Ground-state bootstrap of coupled anharmonic modes

On the whole of ℝ², with ħ = 1, H = ½(p_x² + p_y²) + V and
  V = −0.5x² + x⁴ + 2y² + 0.1x²y² + 0.25x³ + 0.5y.
Bound the ground energy E₀ on both sides.

Bounds, including derived ones, are rounded outwards (lower ones down, upper ones up). Widths and growth factors come from the printed numbers, and keep two significant digits.

The partial derivatives of V are
  V_x = 4x³ + 0.2xy² + 0.75x² − x
  V_y = 0.2x²y + 4y + 0.5
Stationarity, ⟨[H, O]⟩ = 0, gives
  O = xp_x: ⟨p_x²⟩ = 4⟨x⁴⟩ + 0.2⟨x²y²⟩ + 0.75⟨x³⟩ − ⟨x²⟩
  O = yp_y: ⟨p_y²⟩ = 0.2⟨x²y²⟩ + 4⟨y²⟩ + 0.5⟨y⟩
  O = p_x: 4⟨x³⟩ + 0.2⟨xy²⟩ + 0.75⟨x²⟩ − ⟨x⟩ = 0
  O = p_y: 0.2⟨x²y⟩ + 4⟨y⟩ + 0.5 = 0
So E₀ = ⟨ε⟩, with ε = 3x⁴ + 0.3x²y² + 0.625x³ − x² + 4y² + 0.75y.

Every state has ⟨O†O⟩ ≥ 0, and the ground state also has ⟨O†[H, O]⟩ ≥ 0, as O cannot lower its energy. For O = ∂_x + W, with a polynomial W, these are ⟨P⟩ ≥ 0 and ⟨N⟩ ≥ 0, where
  P = xV_x + W² − W_x, N = ½V_xx − 2WV_x + 0.5|∇W|², and likewise in the other variables.

From below:
  O = ∂_x + 0.1 + 0.9x: P₁ = 4x⁴ + 0.2x²y² + 0.75x³ − 0.19x² + 0.18x − 0.89
  O = ∂_y + 0.2 + 1.9y: P₂ = 0.2x²y² + 7.61y² + 1.26y − 1.86
  ε − 0.5P₁ − 0.5P₂ = x⁴ + 0.1x²y² + 0.25x³ − 0.905x² + 0.195y² − 0.09x + 0.12y + 1.375
This equals 1.12 + vᵀGv, where the positive pivots of G's Gaussian elimination show that it is a sum of squares:
  v = (xy, x², y, x, 1), G = [0.1, 0, 0, 0.024, 0; 0, 1, −0.024, 0.125, −0.47; 0, −0.024, 0.195, 0, 0.06; 0.024, 0.125, 0, 0.035, −0.045; 0, −0.47, 0.06, −0.045, 0.255], pivots ≈ 0.10, 1.0, 0.19, 0.014, 0.0094
Hence E₀ ≥ 1.12.

From above:
  O = ∂_x + 2.8x: N₃ = −22.4x⁴ − 1.12x²y² − 4.2x³ + 11.6x² + 0.1y² + 0.75x + 3.42
  O = ∂_y + 2y: N₄ = −0.8x²y² + 0.1x² − 16y² − 2y + 4
  −ε − 0.162N₃ − 0.252N₄ + 0.044V_x + 0.064V_y = 0.6288x⁴ + 0.08304x²y² + 0.2314x³ + 0.0128x²y + 0.0088xy² − 0.8714x² + 0.0158y² − 0.1655x + 0.01y − 1.53004
This equals −1.86 + vᵀGv:
  v = (xy, x², y, x, 1), G = [0.08304, 0, 0.0044, 0.011, 0; 0, 0.6288, −0.0046, 0.1157, −0.45; 0.0044, −0.0046, 0.0158, 0, 0.005; 0.011, 0.1157, 0, 0.0286, −0.08275; 0, −0.45, 0.005, −0.08275, 0.32996], pivots ≈ 0.083, 0.63, 0.016, 0.0058, 0.0077
Hence E₀ ≤ 1.86.

Give weight 1 to x and y and weight 2 to each momentum. Both conditions, for all O up to a total weight, and stationarity, for products of two such O, form a semidefinite program in the moments. Its least and greatest ⟨H⟩ bound E₀, and its duals are checked exactly. The width between the bounds is relative to the zero-point energy, E₀ − min V ≈ 1.62.

constraints | free moments | lower | upper | width | seconds
⟨V⟩ with position moments only | 14 | −0.1352 | none | — | 0.05
weight 2, without ⟨O†[H, O]⟩ ≥ 0 | 11 | 1.20 | none | — | 0.05
weight 2 (8 operators) | 16 | 1.20 | 1.85 | 0.40 | 0.05
weight 3 (16 operators) | 34 | 1.4779 | 1.524 | 0.028 | 0.2
weight 4 (30 operators) | 51 | 1.4817695 | 1.48202 | 1.5×10⁻⁴ | 0.8
weight 5 (50 operators) | 84 | 1.48177261 | 1.48177302 | 2.5×10⁻⁷ | 4

Trial states give E₀ ≤ 1.481807 (Hartree product) and E₀ ≤ 1.48177265 (44 oscillator states a variable). The bootstrap's upper bound passes the first at weight 5.

With constraints left out at weight 4, each bound's distance from the opposite end of the best interval, [1.48177261, 1.48177265], grows by the factor in brackets:

restriction | lower | upper
momenta appear in no product | 1.4743 (×2400) | 1.83 (×1400)
no product of two momenta | 1.48158 (×61) | 1.48273 (×3.9)
⟨O†O⟩ only without momenta | 1.31 (×55000) | 1.59 (×440)
⟨O†[H, O]⟩ ≥ 0 only to weight 3, stationarity kept | 1.4779 (×1200) | 1.524 (×170)
⟨O†O⟩ only to weight 3 | 1.4789 (×910) | 1.500 (×74)

The same constraints bound other means. The further columns are uncertified.

mean of | certified at weight 4 | a loose optimum at weight 2, without ⟨O†[H, O]⟩ ≥ 0 | Hartree product state
x | [−0.08936, −0.08861] | −0.075 | −0.089
y | [−0.12297, −0.12295] | −0.12 | −0.12
x² | [0.33469, 0.33508] | 0.51 | 0.33
y² | [0.26307, 0.26308] | 0.26 | 0.26
xy | [0.01071, 0.01081] | 0.0088 | 0.011
x⁴ | [0.29422, 0.29439] | 0.27 | 0.29
p_x² | [0.79675, 0.79708] | 0.49 | 0.80

The covariance of x and y is in [−0.00028, −0.00008], so they are anticorrelated. The variance of y is at least 0.247, so the dipole sum rule makes its polarizability at least 4 × 0.247² ≥ 0.244. The harmonic approximation min V + ½Σω, with min V ≈ −0.135 and ω ≈ 1.56, 2.02, gives 1.655, which is provably too high.